A metal ion with 15 nuclei, in a field

An electron spin 1/2 has H = 600 Sᶻ + Σ A S·I (model values, MHz) with 1 × ⁵¹V (I = 7/2, A = 30), 6 × ¹⁴N (I = 1, A = 24), 2 × ¹H (I = 1/2, A = 12) and 6 × ¹H (I = 1/2, A = −15). Bound the lowest energy E at M = Sᶻ + Σ Iᶻ = −6, 0 and 4.

Bounds are rounded outwards (lower ones down, upper ones up), and the pieces' minima and the coefficients in Hψ/ψ are rounded down. Gains and percentages come from the printed bounds.

A star of bonds has no sign problem, so by Perron–Frobenius each group's total spin K is maximal in the lowest state, K = (7/2, 6, 1, 3). Give each a piece A S·K + βSᶻ − μm, with m = Sᶻ + Kᶻ. These sum to H − μM if Σβ = 600 + 3μ, and then E ≥ μM + the sum of their minima. Their lower Breit–Rabi levels are −A/4 − μm − ½√(A²(K+½)² + 2Aβm + β²), or AK/2 ± β/2 − μm in the stretched states m = ±(K+½). With μ = 0, β = (277, 252, 71, 0) gives E ≥ −195.243 − 202.449 − 42.424 − 22.500 = −462.616 at every M.

Barta's bound is E ≥ min Hψ/ψ for any ψ > 0, with the off-diagonal elements made negative. View a group as 2K qubits with n up, and take ψ = Π zⁿ. To the diagonal energy, flip-flops add −Σ|A|z(2K − n)/2 with the electron up, and −Σ|A|n/(2z) with it down.

M = −6. The basis state Sᶻ = −1/2, Kᶻ = (7/2, −5, −1, −3) gives E ≤ −(600 + 30×7/2 − 24×5 − 12×1 + 15×3)/2 = −309. With μ = −13.5 the minima are:
  A = 30, β = 243, at m = 0: −7.5 − ½√(120² + 243²) ≥ −143.008
  A = 24, β = 350.5, at m = −5/2: −6 − 33.75 − ½√(156² − 42060 + 350.5²) ≥ −201.866
  A = 12, β = 8, at m = −1/2: −3 − 6.75 − ½√(18² − 96 + 8²) ≥ −18.295
  A = −15, β = −42, at m = −7/2 (stretched): −22.5 + 21 − 47.25 ≥ −48.750
So E ≥ −143.008 − 201.866 − 18.295 − 48.750 + 81 = −330.919. With z = (2.83, 1.44, 0.419, 1), Hψ/ψ is at least:
  electron up, Σn = 7: −362.538 + 57.45n₁ + 29.28n₂ + 8.514n₃, least at (0, 0, 1, 6): −354.024
  electron down, Σn = 8: −192 − 20.301n₁ − 20.334n₂ − 20.32n₃, least at (0, 8, 0, 0): −354.672
So E ≥ −354.672 by Barta. Diagonalizing 188 states certifies [−327.0220, −327.0219], with ⟨Kᶻ⟩ ≈ (0.68, −2.30, −0.96, −2.97).

M = 0. The basis state Sᶻ = −1/2, Kᶻ = (7/2, 1, −1, −3) gives E ≤ −(600 + 30×7/2 + 24×1 − 12×1 + 15×3)/2 = −381. With μ = −10.5 the minima are:
  A = 30, β = 209.6, at m = 2: −7.5 + 21 − ½√(120² + 25152 + 209.6²) ≥ −130.969
  A = 24, β = 378.1, at m = 3/2: −6 + 15.75 − ½√(156² + 27223.2 + 378.1²) ≥ −210.772
  A = 12, β = 17.5, at m = −3/2 (stretched): 6 − 8.75 − 15.75 ≥ −18.500
  A = −15, β = −36.7, at m = −7/2 (stretched): −22.5 + 18.35 − 36.75 ≥ −40.900
So E ≥ −130.969 − 210.772 − 18.500 − 40.900 = −401.141. With z = (3.46, 3.46, 1, 1), Hψ/ψ is at least:
  electron up, Σn = 13: −726.54 + 66.9n₁ + 53.52n₂ + 12n₃, least at (0, 5, 2, 6): −434.94
  electron down, Σn = 14: −192 − 19.336n₁ − 15.469n₂ − 12n₃, least at (7, 7, 0, 0): −435.635
So E ≥ −435.635 by Barta. Diagonalizing 326 states certifies [−396.4911, −396.4910], with ⟨Kᶻ⟩ ≈ (2.46, 1.93, −0.94, −2.97).

M = 4. The basis state Sᶻ = −1/2, Kᶻ = (7/2, 5, −1, −3) gives E ≤ −(600 + 30×7/2 + 24×5 − 12×1 + 15×3)/2 = −429. With μ = −9 the minima are:
  A = 30, β = 231.9, at m = 3: −7.5 + 27 − ½√(120² + 41742 + 231.9²) ≥ −146.271
  A = 24, β = 347.6, at m = 9/2: −6 + 40.5 − ½√(156² + 75081.6 + 347.6²) ≥ −200.151
  A = 12, β = 27, at m = −3/2 (stretched): 6 − 13.5 − 13.5 ≥ −21.000
  A = −15, β = −33.5, at m = −7/2 (stretched): −22.5 + 16.75 − 31.5 ≥ −37.250
So E ≥ −146.271 − 200.151 − 21.000 − 37.250 − 36 = −440.672. With z = (4.86, 6.33, 1, 1), Hψ/ψ is at least:
  electron up, Σn = 17: −1286.82 + 87.9n₁ + 87.96n₂ + 12n₃, least at (7, 2, 2, 6): −471.6
  electron down, Σn = 18: −192 − 18.087n₁ − 13.896n₂ − 12n₃, least at (7, 11, 0, 0): −471.465
So E ≥ −471.6 by Barta. Diagonalizing 259 states certifies [−435.7876, −435.7875], with ⟨Kᶻ⟩ ≈ (3.30, 5.14, −0.96, −2.99).

Each bound's distance from the upper end of E's enclosure, relative to that end's gain below the basis state. The last two bounds optimize a log ψ that is quadratic in the n's:
M | gain | pieces | Barta | quadratic, lower | quadratic, upper
−6 | 18.0219 | 22% | 153% | −327.25 (1.3%) | −327.0205 (<0.01%)
0 | 15.491 | 30% | 253% | −397.16 (4.3%) | −396.4868 (0.027%)
4 | 6.7875 | 72% | 528% | −436.56 (11%) | −435.7795 (0.12%)